LiHe⁴⁺ at a bond length of 1.5: a lower bound from the local energy, built term by term

An electron moves around two fixed nuclei on the z axis: A, of charge 3, at z = −0.75, and B, of charge 2, at z = 0.75. Its distances are a from A and b from B. E is the ground-state energy. In atomic units, without the constant Coulomb energy between A and B,
  H = −∇²/2 + V, with V = −3/a − 2/b.
A large variational calculation gives E ≈ −5.87028 (computed), and the continuum starts at 0. The task is to prove a lower bound without a basis set.

The configurations are |a − b| ≤ 1.5 ≤ a + b. Let c = (a² + b² − 2.25)/(2ab), the cosine of the angle between the directions to A and B. The lowest state is unique and has no nodes, so it is a function of a and b. With Δ = ∇²,
  |∇a|² = 1, |∇b|² = 1, ∇a·∇b = c, Δa = 2/a, Δb = 2/b.

The local energy of φ = exp(−S) is
  W = Hφ/φ = V + ΔS/2 − |∇S|²/2.
For any state ψ of this form, integration by parts gives ⟨ψ|H − W|ψ⟩ = ∫|∇ψ − ψ∇φ/φ|²/2 ≥ 0, so E ≥ inf W (Barta's inequality). Here S must be finite inside the region. It may have cusps, but no kink across a surface, which would add a delta function to W. W is concave in the coefficients of S, so optimizing them is a convex problem with one constraint for each configuration, and only a few constraints are active. Adding a multiple of f to S changes W at the rate Δf/2 − ∇S·∇f. It can raise the best bound by at most its coefficient times the sum of these rates, weighted by the active constraints' Lagrange multipliers. Limits are for ε → 0⁺. Where W diverges, the constraint is that its leading coefficient is not negative, and the rates are those of that coefficient. The rates use the printed coefficients. Multipliers and optimized values are only computed. The multipliers add up to 1, apart from those where W diverges, and negligible ones are left out. “Proved” means that W ≥ the bound, with its denominators cleared, was verified rigorously for all configurations by Bernstein subdivision. Proved bounds are rounded down, and the gaps and their percentages come from the bounds and E as printed.

Start with S = αa + βb, for which
  W = (α − 3)/a + (β − 2)/b − α²/2 − β²/2 − αβc.
With β = 2 and α = 3, E ≥ −12.5 is proved, which leaves a gap of 6.6 to the computed E.
At the optimum, the active constraints are:
  (1) a = 0.5, b = 2 (on the axis, on the side of A): W = −α²/2 − αβ − β²/2 + 2α + β/2 − 7, multiplier 1
  (2) a = 1.5 + ε, b = ε (at B): εW → β − 2, multiplier 4.5
  (3) a = ε, b = 1.5 + ε (at A): εW → α − 3, multiplier 3
Constraint (1) lies on a = b − 1.5, where
  W = (β − 2)/b − (α + β)²/2 + 2(α − 3)/(2b − 3).

Each new term comes from a scan of simple ones, with constants sized from the variational wave function. Every candidate in turn is added, with all the coefficients roughly optimized, and one is picked by how much of the gap it closes, with a penalty for a long Δf. The other candidates shown are sampled afterwards, favouring those that gain, but leaving out any that beat it or nearly tie. Pairs of the candidates shown are tried too, though some may be skipped. A pair is kept only if it looks clearly better than those tried that include the term picked and have no tiny coefficient. The search also tries dropping a term that it added earlier, or changing any constant in it. These tries are reported only when they are adopted.

Round 1. About 40 candidates are tried for a term γf, including these:
  f = ab/(a + b), Δf = −(9ab − 4a⁴ − 4a³b − 4ab³ − 4b⁴)/(2ab(a + b)³).
  f = ln(3 + (a − b)²), Δf = 4(a − b)/(a(3 + (a − b)²)) − 4(a − b)/(b(3 + (a − b)²)) + 4(1 − c)/(3 + (a − b)²) + 8(a − b)²(c − 1)/(3 + (a − b)²)².
  f = (a − b)⁵, Δf = 10(a − b)⁴/a − 10(a − b)⁴/b + 40(1 − c)(a − b)³.
  f = ab/(0.5 + a + b), Δf = 2a/(b(0.5 + a + b)) + 2b/(a(0.5 + a + b)) + 2c/(0.5 + a + b) − 2a(2 + c)/(0.5 + a + b)² − 2b(2 + c)/(0.5 + a + b)² + 4ab(1 + c)/(0.5 + a + b)³.
  f = a²/(0.1 + a²), Δf = 6/(0.1 + a²) − 14a²/(0.1 + a²)² + 8a⁴/(0.1 + a²)³.
  f = ln(0.1 + a²), Δf = 6/(0.1 + a²) − 4a²/(0.1 + a²)².
With all the coefficients optimized again:
  f | rates at (1), (2), (3) | weighted sum | best γ | bound
  ab/(a + b) | −2.2, 1, 1 | 5.3 | 2.5 | −6.9
  ln(3 + (a − b)²) | −0.86, −0.57, −0.57 | −5.1 | −1.6 | −6.1
  (a − b)⁵ | 38.0, −25.3, 25.3 | 0.05 | no gain (meaning under about 1% of what is left to gain)
  ab/(0.5 + a + b) | −2.0, 0.75, 0.75 | 3.6 | 3.1 | −6.7
  a²/(0.1 + a²) | −4.0, 0, 0 | −4 | no gain
  ln(0.1 + a²) | −9.8, 0, 0 | −9.8 | no gain
Keep ln(3 + (a − b)²), so that S = αa + βb + γ ln(3 + (a − b)²).
With γ = −1.61, β = 1.1 and α = 2.1, E ≥ −6.1 is proved, which leaves a gap of 0.23.
At the optimum, the active constraints are:
  (1) a = 0.51, b = 1.34 (on the side of A): multiplier 0.74
  (2) a = 0.17, b = 1.67 (on the axis, on the side of A): multiplier 0.24
  (3) a = 1.67, b = 0.17 (on the axis, on the side of B): multiplier 0.02
Constraint (3) lies on a = 1.5 + b, where
  W = (7β − 4γ − 14)/(7b) − (α + β)²/2 + 2(7α + 4γ − 21)/(7(3 + 2b)).

Round 2. About 40 candidates are tried for a term δf, including these:
  f = ab/(5 + a + b), Δf = 2a/(b(5 + a + b)) + 2b/(a(5 + a + b)) + 2c/(5 + a + b) − 2a(2 + c)/(5 + a + b)² − 2b(2 + c)/(5 + a + b)² + 4ab(1 + c)/(5 + a + b)³.
  f = ln(5 + a + b), Δf = 2/(a(5 + a + b)) + 2/(b(5 + a + b)) − 2(1 + c)/(5 + a + b)².
  f = a²/(0.3 + a²), Δf = 6/(0.3 + a²) − 14a²/(0.3 + a²)² + 8a⁴/(0.3 + a²)³.
  f = ab/(a + b).
  f = ln(0.5 + a + b), Δf = 2/(a(0.5 + a + b)) + 2/(b(0.5 + a + b)) − 2(1 + c)/(0.5 + a + b)².
  f = ln(a + b), Δf = 2/(a(a + b)) + 2/(b(a + b)) − 2(1 + c)/(a + b)².
With all the coefficients optimized again:
  f | rates at (1), (2), (3) | weighted sum | best δ | bound
  ab/(5 + a + b) | −0.15, 0.66, 0.66 | 0.061 | 0.87 | −6.049
  ln(5 + a + b) | −0.024, −0.031, −0.031 | −0.026 | −0.97 | −6.066
  a²/(0.3 + a²) | −1.6, 4.3, −0.36 | −0.16 | −0.043 | −6.088
  ab/(a + b) | −0.72, 1.8, 1.8 | −0.065 | no gain
  ln(0.5 + a + b) | −0.17, −0.33, −0.33 | −0.21 | −0.22 | −6.045
  ln(a + b) | −0.27, −0.55, −0.55 | −0.34 | −0.13 | −6.047
Keep ln(0.5 + a + b), so that S = αa + βb + γ ln(3 + (a − b)²) + δ ln(0.5 + a + b).
With δ = −0.22, γ = −1.6, β = 1.196 and α = 2.196, E ≥ −6.046 is proved, which leaves a gap of 0.18.
At the optimum, the active constraints are:
  (1) a = 0.64, b = 1.47 (on the side of A): multiplier 0.82
  (2) a = 0.28, b = 1.78 (on the axis, on the side of A): multiplier 0.09
  (3) a = 0.35, b = 1.15 (between A and B, on the side of A): multiplier 0.09
  (4) a = ε, b = 1.5 + ε (at A): εW → α − 4γ/7 + δ/2 − 3, multiplier 1
  (5) a = 1.5 + ε, b = ε (at B): εW → β − 4γ/7 + δ/2 − 2, multiplier 0.13
Constraint (3) lies on a = 0.75 + 0.5ℓ, b = 0.75 − 0.5ℓ for some ℓ, where
  W = 2(2α + δ − 6)/(3 + 2ℓ) + 8γℓ/((3 + 2ℓ)(3 + ℓ²)) + 4γ/(3 + ℓ²) − 8γℓ/((3 + ℓ²)(3 − 2ℓ)) − 8γℓ²/(3 + ℓ²)² + 2(2β + δ − 4)/(3 − 2ℓ) − (α − β + 4γℓ/(3 + ℓ²))²/2.

Round 3. About 35 candidates are tried for a term ηf, including these:
  f = ln(a² + b²), Δf = (9 + 4a² + 4b²)/(a² + b²)².
  f = (a − b)⁵.
  f = ln(10 + b²), Δf = 6/(10 + b²) − 4b²/(10 + b²)².
  f = ln(1 + a² + b²), Δf = (21 + 4a² + 4b²)/(1 + a² + b²)².
  f = ln(1.7 + a − b), Δf = 2/(a(1.7 + a − b)) − 2/(b(1.7 + a − b)) + 2(c − 1)/(1.7 + a − b)².
  f = (a − b)⁶, Δf = 12(a − b)⁵/a − 12(a − b)⁵/b + 60(1 − c)(a − b)⁴.
One more from the sample is left out, because its weighted sum of rates is unreliable.
With all the coefficients optimized again:
  f | rates at (1), (2), (3), (4), (5) | weighted sum | best η | bound
  ln(a² + b²) | −0.98, −3.0, 6.2, 0, 0 | −0.52 | no gain
  (a − b)⁵ | −12, 76, −26, 25, −25 | 16 | 0.0014 | −6.029
  ln(10 + b²) | 0.0062, −0.68, 0.73, 0, 0 | 0.0096 | no gain
  ln(1 + a² + b²) | −0.53, −2.2, 3.8, 0, 0 | −0.29 | no gain
  ln(1.7 + a − b) | −2.4, 15, −5.6, 5, −0.31 | 3.8 | 0.0087 | −6.021
  (a − b)⁶ | 15, −140, 30, −46, −46 | −50 | −0.00077 | −6.015
Keep (a − b)⁶, so that S = αa + βb + γ ln(3 + (a − b)²) + δ ln(0.5 + a + b) + η(a − b)⁶.
With η = −0.0008, δ = −0.23, γ = −1.55, β = 1.197 and α = 2.194, E ≥ −6.022 is proved, which leaves a gap of 0.15.
At the optimum, the active constraints are:
  (1) a = 0.55, b = 1.55 (on the side of A): multiplier 0.77
  (2) a = 0.346, b = 1.771 (on the side of A): multiplier 0.1
  (3) a = 0.25, b = 1.25 (between A and B, on the side of A): multiplier 0.1
  (4) a = 0.0335, b = 1.4665 (between A and B, on the side of A): multiplier 0.03
  (5) a = 1.5 + ε, b = ε (at B): εW → β − 4γ/7 + δ/2 − 729η/16 − 2, multiplier 0.13

Round 4. About 35 candidates are tried for a term ζf, including these:
  f = (a − b)⁵.
  f = ln(0.1 + a²).
  f = ln(10 + a² + b²), Δf = (129 + 4a² + 4b²)/(10 + a² + b²)².
  f = ln(2 + a − b), Δf = 2/(a(2 + a − b)) − 2/(b(2 + a − b)) + 2(c − 1)/(2 + a − b)².
  f = ln(0.5 + (a − b)²), Δf = 4(a − b)/(a(0.5 + (a − b)²)) − 4(a − b)/(b(0.5 + (a − b)²)) + 4(1 − c)/(0.5 + (a − b)²) + 8(a − b)²(c − 1)/(0.5 + (a − b)²)².
  f = ab/(0.5 + a + b).
With all the coefficients optimized again:
  f | rates at (1), (2), (3), (4), (5) | weighted sum | best ζ | bound
  (a − b)⁵ | −18, 27, −50, 380, −25 | −8.0 | −0.013 | −5.957
  ln(0.1 + a²) | −4.4, −1.3, 5.9, 28, 0 | −2.1 | no gain
  ln(10 + a² + b²) | −0.0924, −0.477, 0.941, 1.13, 0 | 0.0092 | no gain
  ln(2 + a − b) | −1.4, 2.6, −3.9, 35, −0.29 | −0.20 | −0.47 | −5.947
  ln(0.5 + (a − b)²) | 0.61, −2.1, 1.7, −27, −1.1 | −0.52 | −0.089 | −5.983
  ab/(0.5 + a + b) | −0.75, −0.38, 0.45, 19, 0.75 | 0.097 | no gain
Keep ln(2 + a − b), so that S = αa + βb + γ ln(3 + (a − b)²) + δ ln(0.5 + a + b) + η(a − b)⁶ + ζ ln(2 + a − b).
With ζ = −0.5, η = −0.01225, δ = −0.23, γ = −1.5, β = 0.666 and α = 2.7, E ≥ −5.949 is proved, which leaves a gap of 0.079.
The search went further, but those steps are left out, as each gained little or was not proved.

In all, S = 2.7a + 0.666b − 1.5 ln(3 + (a − b)²) − 0.23 ln(0.5 + a + b) − 0.01225(a − b)⁶ − 0.5 ln(2 + a − b)
gives E ≥ −5.949. The gap is 1.2% of the first one, and 1.3% of the binding energy. Optimized, all the terms give −5.947, and leaving out one that was added earlier would give:
  without ln(3 + (a − b)²): −7.48
  without ln(0.5 + a + b): −5.994
  without (a − b)⁶: −6.023